Thermal correlation of the spin-½ anisotropic XY ferromagnet in a field on the Lieb lattice with two types of bond at T = 12

The infinite Lieb lattice has sites A, B and C in each cell (x,y). With a bare letter meaning cell 0, the bonds of type 1 are the translates of A–B and A–C; those of type 2 are the translates of A–B(−1,0) and A–C(0,−1). Each site has Pauli matrices X, Y, Z, and H is the sum of −2 XᵢXⱼ − YᵢYⱼ over bonds of type 1, −(1/2) XᵢXⱼ − (1/4) YᵢYⱼ over bonds of type 2 and −3 Zᵢ over sites. Bound ⟨X₁X₂⟩, where spin 1 is on A and spin 2 is on B, in any equilibrium state at temperature T = 12 that has all of H's symmetries.

Bounds are rounded outwards (lower ones down, upper ones up), unless marked "about". Gaps come from the printed numbers.

In equilibrium no local operator a can lower the free energy, which gives the energy–entropy balance ⟨a†[H,a]⟩/T ≥ ⟨a†a⟩ ln(⟨a†a⟩/⟨aa†⟩). The right side is convex, and so at least its tangent (1 + t)⟨a†a⟩ − c⟨aa†⟩ whenever c ≥ eᵗ.

Number the nearby sites 3 = C, 4 = B(−1,0), 5 = C(0,−1), 6 = A(1,0). Then [H, X₁] = 2iZ₁Y₂ + 2iZ₁Y₃ + (1/2)iZ₁Y₄ + (1/2)iZ₁Y₅ − 6iY₁ and [H, Z₁] = 4iY₁X₂ − 2iX₁Y₂ + 4iY₁X₃ − 2iX₁Y₃ + iY₁X₄ − (1/2)iX₁Y₄ + iY₁X₅ − (1/2)iX₁Y₅, and so on. Symmetry, with complex conjugation, reduces the averages needed below to m₁ = ⟨X₁X₂⟩, m₂ = ⟨Z₂⟩, m₃ = ⟨Y₁Y₂⟩, m₄ = ⟨Z₁⟩, m₅ = ⟨Y₁Y₄⟩, m₆ = ⟨X₁X₄⟩, m₇ = ⟨X₁X₆⟩, m₈ = ⟨X₁Z₂X₆⟩, m₉ = ⟨Z₁Y₂Y₃⟩, m₁₀ = ⟨Z₁Y₂Y₄⟩ and m₁₁ = ⟨Z₁Y₂Y₅⟩. Each inequality is scaled to whole numbers.

For a lower bound:
a = −iY₂ + X₁Z₂ has ⟨a†a⟩ = 2 − 2m₁, ⟨aa†⟩ = 2 + 2m₁ and ⟨a†[H,a]⟩ = −8 + 8m₁ + 6m₂ + 2m₃ + 6m₄ + (3/2)m₅ + 2m₆ − 2m₇, and with t = 0, c = 1 gives −16 + 112m₁ + 12m₂ + 4m₃ + 12m₄ + 3m₅ + 4m₆ − 4m₇ ≥ 0.
a = X₂ − iY₂ + X₁Z₂ has ⟨a†a⟩ = 3 − 2m₁ + 2m₂, ⟨aa†⟩ = 3 + 2m₁ − 2m₂ and ⟨a†[H,a]⟩ = 4 + 2m₁ + 8m₂ − 2m₃ + 4m₄ + 2m₅ + 2m₆ − 2m₇ − m₈ + 2m₉ + (1/2)m₁₀ + (1/2)m₁₁, and with t = 1/4, c = 9/7 gives 74 + 880m₁ − 740m₂ − 28m₃ + 56m₄ + 28m₅ + 28m₆ − 28m₇ − 14m₈ + 28m₉ + 7m₁₀ + 7m₁₁ ≥ 0.
Added with weights 56, 1, these make −822 + 7152m₁ − 68m₂ + 196m₃ + 728m₄ + 196m₅ + 252m₆ − 252m₇ − 14m₈ + 28m₉ + 7m₁₀ + 7m₁₁ ≥ 0. As no m exceeds 1 in size, m₁ ≥ −463/3576, about −0.129.

For an upper bound:
a = −iY₂ − X₁Z₂ has ⟨a†a⟩ = 2 + 2m₁, ⟨aa†⟩ = 2 − 2m₁ and ⟨a†[H,a]⟩ = 8 + 8m₁ + 6m₂ + 2m₃ + 6m₄ + (3/2)m₅ + 2m₆ + 2m₇, and with t = 1/2, c = 5/3 gives 24 − 136m₁ + 12m₂ + 4m₃ + 12m₄ + 3m₅ + 4m₆ + 4m₇ ≥ 0.
As no m exceeds 1 in size, m₁ ≤ 63/136, about 0.463.

Imposing this for every a on k connected sites, at 12 equally spaced t up to ±0.6875, with stationarity and positive density matrices on k + 1 sites, is a semidefinite program. Gaps are relative to the last interval's midpoint, 0.158.
k | shapes of k sites | unknown averages | m₁ ≥ | m₁ ≤ | gap | time
1 | 2 | 8 | −0.421 | 0.990 | 893% | 0.1 s
2 | 2 | 54 | 0.105 | 0.218 | 72% | 0.2 s
3 | 5 | 338 | 0.144 | 0.171 | 17% | 10 s

At k = 3, the range is [−0.769, 0.769] without the balance inequalities, [0.143, 0.229] with only the negative t, [0.121, 0.172] with only the positive t, and [0.142, 0.174] with four t up to ±0.5625. Leaving out stationarity gives [0.134, 0.180]. At other temperatures, with the t spaced to suit, it is [0.040, 0.043] at T = 48, [0.078, 0.086] at T = 24, [0.226, 0.318] at T = 6 and [0.269, 0.450] at T = 3.